A quantum Hall bilayer at total filling 4/5 of graphene's N = 3 Landau level, with bare Coulomb repulsion

Spin-polarized electrons, half in each of two infinite planes, are confined to graphene's N = 3 Landau level, at total filling ν = 4/5, with no tunnelling. Lengths are in magnetic lengths ℓ, and energies in e²/ℓ. The pair potential is v(r) = 1/r, with transform v̂(k) = 2π/k. The level's form factor is F = 1 − (5/4)x + (1/4)x² − (1/96)x³, with x = k². Between the layers it is v_o = v(√(r² + d²)), for separations d = 0.5, 1.5 and 5. We bound ε, the least interaction energy per particle less the uniform mean field, in this projected model.

Bounds are rounded outwards: lower ones and their terms down, and upper ones (the trial states' energies) up. Gaps and percentages come from the printed numbers.

A particle has on average aₘ ≥ 0 partners of relative angular momentum m in its own layer, and bₘ ≥ 0 in the other. The guiding centres Rⱼ have three nonnegative structure factors s = ⟨|Σⱼσⱼ exp(ik·Rⱼ)|²⟩/N, averaged over angles. In s₊, σ = 1 and the mean density's peak is removed; in s₋, σ = ±1 by layer; and in sₓ, σ flips the layer. With [f] = ∫s f exp(−x/2) dx, x = k² and Laguerre's Lₘ(x),

aₘ = 4/5 − 2(−1)ᵐ + ([Lₘ]₊ + [Lₘ]₋)/2, bₘ = 4/5 + ([Lₘ]₊ − [Lₘ]₋)/2, [Lₘ]ₓ = (−1)ᵐ(2 − bₘ).

The last relation holds because swapping a pair's labels is, by the statistics, swapping its positions. Likewise aₘ = 0 for even m. With U_± = F²(v̂ ± v̂_o)/(8π), ε = ε₀ + ([U₊]₊ + [U₋]₋)/2, where ε₀ = −½∫(U₊ + U₋) exp(−x/2) dx = −0.31517, rounded down. Since s ≥ 0, any W ≤ U has [W] ≤ [U], and any Y ≥ 0 has [Y] ≥ 0. A certificate is a W whose moment the constraints bound from below. Interval arithmetic proves each inequality for all x > 0.

d = 0.5.
W₊ = 0.0138L₀ + 0.008175L₂ − 0.000005L₃ + 0.007455L₄ + 0.008315L₅ + 0.00441L₆ + 0.00026L₇ = 0.04241 − 0.11601x + 0.20765x²/2 − 0.210265x³/6 + 0.12428x⁴/24 − 0.040235x⁵/120 + 0.00623x⁶/720 − 0.00026x⁷/5040 ≤ U₊
W₋ = 0.01312L₀ + 0.007245L₂ + 0.000005L₃ + 0.007465L₄ + 0.008325L₅ + 0.00438L₆ + 0.00027L₇ = 0.04081 − 0.11416x + 0.20667x²/2 − 0.210165x³/6 + 0.12424x⁴/24 − 0.040275x⁵/120 + 0.00627x⁶/720 − 0.00027x⁷/5040 ≤ U₋
Y = 0.00003L₀ + 0.00001L₂ − 0.00001L₃ + 0.00001L₄ − 0.00001L₅ − 0.00001L₇ = 0.00002 + 0.00009x − 0.00027x²/2 + 0.00042x³/6 − 0.00039x⁴/24 + 0.00022x⁵/120 − 0.00007x⁶/720 + 0.00001x⁷/5040 ≥ 0

x | 0.5 | 1 | 1.1 | 2.2 | 4 | 5.9 | 7.1 | 10
U₊ | 0.1145 | 0.00004 | 0.0028 | 0.1054 | 0.0760 | 0.0047 | 0.1184 | 0.9062
W₊ | 0.0063 | 0.00003 | 0.0008 | 0.0215 | 0.0137 | 0.0046 | 0.0810 | 0.6117
U₋ | 0.0200 | 0.00001 | 0.0007 | 0.0374 | 0.0351 | 0.0026 | 0.0690 | 0.5970
W₋ | 0.0055 | −0.0002 | 0.0007 | 0.0218 | 0.0121 | −0.0023 | 0.0688 | 0.5820
Y | 0.00004 | 0.00003 | 0.00003 | 0.00001 | 0.0001 | 0.00004 | 0.00004 | 0.0009

So [W₊]₊ + [W₋]₋ − [Y]ₓ = 0.0976 − 0.08482ν + 0.00071b₀ + 0.00094b₂ + 0.01664a₅ + 0.00003b₆ + 0.00053a₇, and ε ≥ −0.31517 + 0.01487 = −0.30030.

d = 1.5.
W₊ = 0.016485L₀ − 0.000005L₁ + 0.009225L₂ + 0.009005L₄ + 0.010285L₅ + 0.005525L₆ + 0.000495L₇ = 0.051015 − 0.142505x + 0.259375x²/2 − 0.266695x³/6 + 0.16063x⁴/24 − 0.05383x⁵/120 + 0.00899x⁶/720 − 0.000495x⁷/5040 ≤ U₊
W₋ = 0.016355L₀ + 0.000005L₁ + 0.009095L₂ + 0.009015L₄ + 0.010285L₅ + 0.005525L₆ + 0.000495L₇ = 0.050775 − 0.142295x + 0.259305x²/2 − 0.266735x³/6 + 0.16064x⁴/24 − 0.05383x⁵/120 + 0.00899x⁶/720 − 0.000495x⁷/5040 ≤ U₋
Y = 0.00002L₀ − 0.00001L₁ + 0.00001L₂ + 0.00001L₄ − 0.00001L₇ = 0.00002 + 0.00002x − 0.00014x²/2 + 0.00031x³/6 − 0.00034x⁴/24 + 0.00021x⁵/120 − 0.00007x⁶/720 + 0.00001x⁷/5040 ≥ 0

x | 0.5 | 1 | 1.2 | 2 | 4 | 6.5 | 6.6 | 10
U₊ | 0.09056 | 0.00003 | 0.00680 | 0.06736 | 0.05832 | 0.03334 | 0.04137 | 0.7581
W₊ | 0.00703 | 0.00001 | 0.00275 | 0.02268 | 0.01482 | 0.03312 | 0.04104 | 0.7203
U₋ | 0.04398 | 0.00002 | 0.00460 | 0.05294 | 0.05279 | 0.03191 | 0.03966 | 0.7450
W₋ | 0.00689 | −0.00007 | 0.00270 | 0.02267 | 0.01454 | 0.03168 | 0.03953 | 0.7162
Y | 0.00002 | 0.00001 | 0.00001 | 0.00002 | 0.00009 | 0.00004 | 0.00004 | 0.00084

So [W₊]₊ + [W₋]₋ − [Y]ₓ = 0.11722 − 0.10203ν + 0.00015b₀ + 0.00014b₂ + 0.02057a₅ + 0.00099a₇ + 0.00001b₇, and ε ≥ −0.31517 + 0.01779 = −0.29738.

d = 5.
W₊ = 0.016525L₀ − 0.000005L₁ + 0.00919L₂ − 0.000005L₃ + 0.00907L₄ + 0.010365L₅ + 0.005585L₆ + 0.00051L₇ = 0.051235 − 0.143545x + 0.26173x²/2 − 0.269475x³/6 + 0.16252x⁴/24 − 0.054585x⁵/120 + 0.009155x⁶/720 − 0.00051x⁷/5040 ≤ U₊
W₋ = 0.016545L₀ + 0.000005L₁ + 0.00919L₂ + 0.000005L₃ + 0.00908L₄ + 0.010375L₅ + 0.005595L₆ + 0.00052L₇ = 0.051315 − 0.143805x + 0.26228x²/2 − 0.270175x³/6 + 0.16308x⁴/24 − 0.054865x⁵/120 + 0.009235x⁶/720 − 0.00052x⁷/5040 ≤ U₋
Y = 0.00002L₀ − 0.00001L₁ + 0.00001L₂ − 0.00001L₃ + 0.00001L₄ − 0.00001L₅ + 0.00001L₆ − 0.00001L₇ = 0.00001 + 0.00004x − 0.00012x²/2 + 0.00022x³/6 − 0.00024x⁴/24 + 0.00016x⁵/120 − 0.00006x⁶/720 + 0.00001x⁷/5040 ≥ 0

x | 0.5 | 1 | 1.6 | 4 | 6 | 6.6 | 10 | 13.9
U₊ | 0.06923 | 0.00003 | 0.03210 | 0.05556 | 0.00638 | 0.04052 | 0.7516 | 1.047
W₊ | 0.00697 | −0.00003 | 0.01244 | 0.01467 | 0.00389 | 0.04043 | 0.7223 | 1.045
U₋ | 0.06531 | 0.00003 | 0.03199 | 0.05555 | 0.00638 | 0.04052 | 0.7516 | 1.047
W₋ | 0.00698 | −0.00003 | 0.01246 | 0.01465 | 0.00384 | 0.04039 | 0.7219 | 1.044
Y | 0.00002 | 0.00002 | 0.00002 | 0.00005 | 0.00009 | 0.00012 | 0.00092 | 0.00387

So [W₊]₊ + [W₋]₋ − [Y]ₓ = 0.11784 − 0.10247ν + 0.00001b₂ + 0.02074a₅ + 0.00103a₇, and ε ≥ −0.31517 + 0.01793 = −0.29724.

Upper bounds come from Hartree–Fock states. In a coherent one every electron is in the layers' even superposition, and in a staggered one each layer has its own shifted copy of the pattern.

State | d = 0.5 | d = 1.5 | d = 5
coherent uniform occupation | −0.2191 | −0.1918 | −0.1596
coherent stripes | −0.2550 (period 6.6) | −0.2244 (period 6.6) | −0.1861 (period 6.6)
coherent triangular Wigner crystal | −0.2575 (of holes) | −0.2268 (of holes) | −0.1878 (of holes)
coherent triangular crystal of 2-particle bubbles | −0.2592 (of holes) | −0.2281 (of holes) | −0.1891 (of holes)
coherent triangular crystal of 3-particle bubbles | −0.2498 (of holes) | −0.2206 (of holes) | −0.1837 (of holes)
coherent triangular crystal of 4-particle bubbles | −0.2366 (of holes) | −0.2097 (of holes) | −0.1759 (of holes)
staggered stripes | −0.2566 (period 7.2) | −0.2560 (period 6.8) | −0.2557 (period 6.7)
staggered triangular Wigner crystal | −0.2290 | −0.2251 | −0.2242
staggered square Wigner crystal | −0.2366 | −0.2306 | −0.2294
staggered square crystal of 2-particle bubbles | −0.2501 | −0.2493 | −0.2488

Optimized lower bounds follow, first from the pair constraints up to a given m, and last with one group of them left out.

Constraints | d = 0.5 | d = 1.5 | d = 5 | Time
s ≥ 0 alone | −0.3152 | −0.3152 | −0.3152 | –
m ≤ 1 | −0.3152 | −0.3152 | −0.3152 | 0.2 s
m ≤ 3 | −0.3152 | −0.3152 | −0.3152 | 0.2 s
m ≤ 5 | −0.3098 | −0.3091 | −0.3091 | 0.2 s
m ≤ 7 | −0.3002 | −0.2973 | −0.2971 | 0.4 s
m ≤ 11 | −0.2992 | −0.2959 | −0.2958 | 0.5 s
m ≤ 15 | −0.2991 | −0.2958 | −0.2956 | 0.7 s
m ≤ 19 | −0.2991 | −0.2958 | −0.2956 | 1 s
m ≤ 19 without the statistics' zeros | −0.2994 | −0.2970 | −0.2969 | –
m ≤ 18 without aₘ ≥ 0 | −0.3140 | −0.3140 | −0.3140 | –
m ≤ 19 without bₘ ≥ 0 | −0.2994 | −0.2958 | −0.2956 | –
m ≤ 19 without sₓ ≥ 0 | −0.2991 | −0.2958 | −0.2956 | –

With gaps relative to the best trial energy:
At d = 0.5, −0.2991 ≤ ε ≤ −0.2592 (15%).
At d = 1.5, −0.2958 ≤ ε ≤ −0.2560 (16%).
At d = 5, −0.2956 ≤ ε ≤ −0.2557 (16%).

The first amplitudes at the relaxations' optima are uncertified, and 0 means under 0.0005.

m | 0 | 1 | 2 | 3 | 4 | 5 | 6 | 7
pseudopotential Vₘ in a layer | 0.470 | 0.349 | 0.345 | 0.310 | 0.306 | 0.282 | 0.247 | 0.214
d = 0.5, Vₘ across | 0.401 | 0.331 | 0.311 | 0.288 | 0.272 | 0.252 | 0.229 | 0.209
d = 0.5, aₘ | 0 | 1.97 | 0 | 0.06 | 0 | 0 | 0 | 2.84
d = 0.5, bₘ | 0 | 1.27 | 0 | 2.99 | 0.10 | 1.87 | 0.08 | 1.51
d = 1.5, Vₘ across | 0.309 | 0.279 | 0.260 | 0.243 | 0.228 | 0.214 | 0.201 | 0.189
d = 1.5, aₘ | 0 | 2.00 | 0 | 0.17 | 0 | 0 | 0 | 2.02
d = 1.5, bₘ | 0 | 1.27 | 0 | 2.88 | 0 | 1.30 | 2.12 | 0.22
d = 5, Vₘ across | 0.165 | 0.159 | 0.153 | 0.148 | 0.143 | 0.139 | 0.135 | 0.131
d = 5, aₘ | 0 | 2.00 | 0 | 0.18 | 0 | 0 | 0 | 1.96
d = 5, bₘ | 0 | 0.49 | 1.61 | 1.87 | 0.002 | 2.17 | 0 | 2.06